Bounds on the magnetization of the t–J model on the dimerized chain at n = 5/6

Spin-½ electrons move on an infinite one-dimensional lattice with sites A and B in each cell, and the operators c are projected so that no site is doubly occupied. Each cell's bonds, with the far end's cell offset in brackets, are of two types:
  α (strong): A–B, with t = 1, J = 1.5
  β (weak): B–A(1), with t = 0.3, J = 0.14
Each site has two bonds.

  H = Σ_bonds [−t T_ij + J(S_i·S_j − (1/4) n_i n_j)],

with T_ij = Σ_σ (c†_iσ c_jσ + h.c.), n_i = n_i↑ + n_i↓ and S_i the spin at i. There are n = 5/6 electrons per site, or 5/3 per cell. Let m be twice the total Sᶻ per site, and e(m) the lowest energy per site at that m. How large can m be in a ground state, with and without a field term −b m?

Bounds are rounded outwards (lower ones down, upper ones up), the lines' intercepts down and trial values Φ up. Percentages come from the printed numbers, and the percentage of saturation is rounded up.

Lower bounds come from Anderson's argument. In a symmetry-averaged state equivalent terms have equal means, so one cell of H − μ Σ n_i − 2bSᶻ has the same mean as any cluster operator h with the same total coefficient for each type of term. That mean is at least the lowest level of h over all particle numbers. All sites are equivalent. The coefficients are optimized on the sites A0 B0 A1 B1 A2, and then on A0 B0 A1 B1 A2 B2 A3 B3 A4, in 4 s a point. Sites are named by position, so B1 is site B of cell 1. Upper bounds are from matrix-product states of bond dimension up to 56. The gap between the two is given relative to the energy 0.5654 that the lowest trial state gains over uncorrelated sites, filled at random. These have energy −0.1424.

At m = 1/6, with sites numbered from 1 as listed, the coefficients on five sites, at μ = −0.011 and b = 0.381, round to
  h = −0.373 T_12 − 0.627 T_34 − 0.201 T_23 − 0.099 T_45 + 0.384 S_1·S_2 + 1.116 S_3·S_4 + 0.091 S_2·S_3 + 0.049 S_4·S_5 − 0.233 n_1 n_2 − 0.142 n_3 n_4 − 0.028 n_2 n_3 − 0.007 n_4 n_5 + 0.052 n_1 − 0.019 n_2 − 0.001 n_3 + 0.032 n_4 − 0.042 n_5 − 0.167 Sᶻ_1 − 0.217 Sᶻ_2 − 0.567 Sᶻ_3 − 0.547 Sᶻ_4 − 0.026 Sᶻ_5.
With 0, 1, 2, … electrons the lowest levels are about 0.00, −0.93, −1.37, −1.496, −1.530, −1.530. The proved minimum gives e ≥ [−1.5299 − 0.011 × 5/3 + 0.381 × 1/3]/2 ≥ −0.7107. A separate certificate, not shown, has less rounded coefficients, and its own minimum over all particle numbers gives −0.7106.

At m = 13/18, the coefficients on five sites, at μ = 0.419 and b = 0.765, round to
  h = −0.381 T_12 − 0.619 T_34 − 0.192 T_23 − 0.108 T_45 + 0.592 S_1·S_2 + 0.908 S_3·S_4 + 0.085 S_2·S_3 + 0.055 S_4·S_5 − 0.109 n_1 n_2 − 0.266 n_3 n_4 − 0.074 n_2 n_3 + 0.039 n_4 n_5 − 0.099 n_1 − 0.195 n_2 − 0.203 n_3 − 0.238 n_4 − 0.103 n_5 − 0.554 Sᶻ_1 − 0.63 Sᶻ_2 − 0.936 Sᶻ_3 − 0.91 Sᶻ_4 − 0.03 Sᶻ_5.
The levels are about 0.00, −1.33, −2.17, −2.370, −2.414, −2.414. The proved minimum gives e ≥ [−2.4145 + 0.419 × 5/3 + 0.765 × 13/9]/2 ≥ −0.3056.

The table's other lower bounds, including all those on 9 sites, come from separate certificates that are not shown. Unless stated otherwise, what follows uses the better lower bound in each row. Full polarization is m = 5/6. Each certificate holds at every m, as a line of slope b below e(m).
m | lower bound, 5 sites | lower bound, 9 sites | upper bound | gap | the better bound's line
0 | −0.7138 | −0.7101 | −0.7078 | 0.41% | −0.7101
1/6 | −0.7106 | −0.7068 | −0.7049 | 0.34% | −0.7702 + 0.38m
1/3 | −0.5936 | −0.5887 | −0.5860 | 0.48% | −0.8267 + 0.714m
1/2 | −0.4730 | −0.4677 | −0.4647 | 0.53% | −0.8392 + 0.743m
2/3 | −0.3482 | −0.3419 | −0.3392 | 0.48% | −0.8513 + 0.764m
13/18 | −0.3056 | −0.2992 | −0.2964 | 0.50% | −0.864 + 0.782m
5/6 | −0.2167 | −0.2118 | −0.2098 | 0.35% | –
At full polarization any large enough b will do, so no line is listed.

Without a field, no line may lie above a trial energy at the ground state's m. Here the state with m = 0 reaches −0.7078, so m ≤ (−0.7078 + 0.7702)/0.38 ≤ 0.17. That is 21% of saturation at most. By convexity and spin reversal e(0) is the minimum, so full polarization costs at least −0.2118 + 0.7078 = 0.496 and at most −0.2098 + 0.7101 = 0.5003 per site. To beat the state with m = 2/3, saturation needs b ≥ (−0.2118 + 0.3392)/(1/6) ≥ 0.764.

In a field, m minimizes e − bm. A line a + sm and a trial value Φ of e − bm then require a + (s − b)m ≤ Φ.
  At b = 0.2 the state with m = 1/6 reaches −0.7382, so m ≥ (−0.7382 + 0.7101)/(0 − 0.2) ≥ 0.14 and m ≤ (−0.7382 + 0.8267)/(0.714 − 0.2) ≤ 0.18.
  At b = 0.3 the state with m = 1/6 reaches −0.7549, so m ≥ (−0.7549 + 0.7101)/(0 − 0.3) ≥ 0.14 and m ≤ (−0.7549 + 0.8267)/(0.714 − 0.3) ≤ 0.18.
  At b = 0.5 the state with m = 1/6 reaches −0.7882, so m ≥ (−0.7882 + 0.7101)/(0 − 0.5) ≥ 0.15 and m ≤ (−0.7882 + 0.8267)/(0.714 − 0.5) ≤ 0.18.
  At b = 0.6 the state with m = 1/6 reaches −0.8049, so m ≥ (−0.8049 + 0.7101)/(0 − 0.6) ≥ 0.15 and m ≤ (−0.8049 + 0.8267)/(0.714 − 0.6) ≤ 0.20.

Convexity also brackets the field that holds a given m between chords (lower limits under 0.01 are left out):
  m = 1/6: b ≤ (−0.5860 + 0.7068)/(1/6) ≤ 0.73
  m = 1/3: b ≥ (−0.5887 + 0.7049)/(1/6) ≥ 0.69 and b ≤ (−0.4647 + 0.5887)/(1/6) ≤ 0.75
  m = 1/2: b ≥ (−0.4677 + 0.7049)/(1/3) ≥ 0.71 and b ≤ (−0.2964 + 0.4677)/(2/9) ≤ 0.78
  m = 2/3: b ≥ (−0.3419 + 0.4647)/(1/6) ≥ 0.73 and b ≤ (−0.2098 + 0.3419)/(1/6) ≤ 0.80
  m = 13/18: b ≥ (−0.2992 + 0.4647)/(2/9) ≥ 0.74 and b ≤ (−0.2098 + 0.2992)/(1/9) ≤ 0.81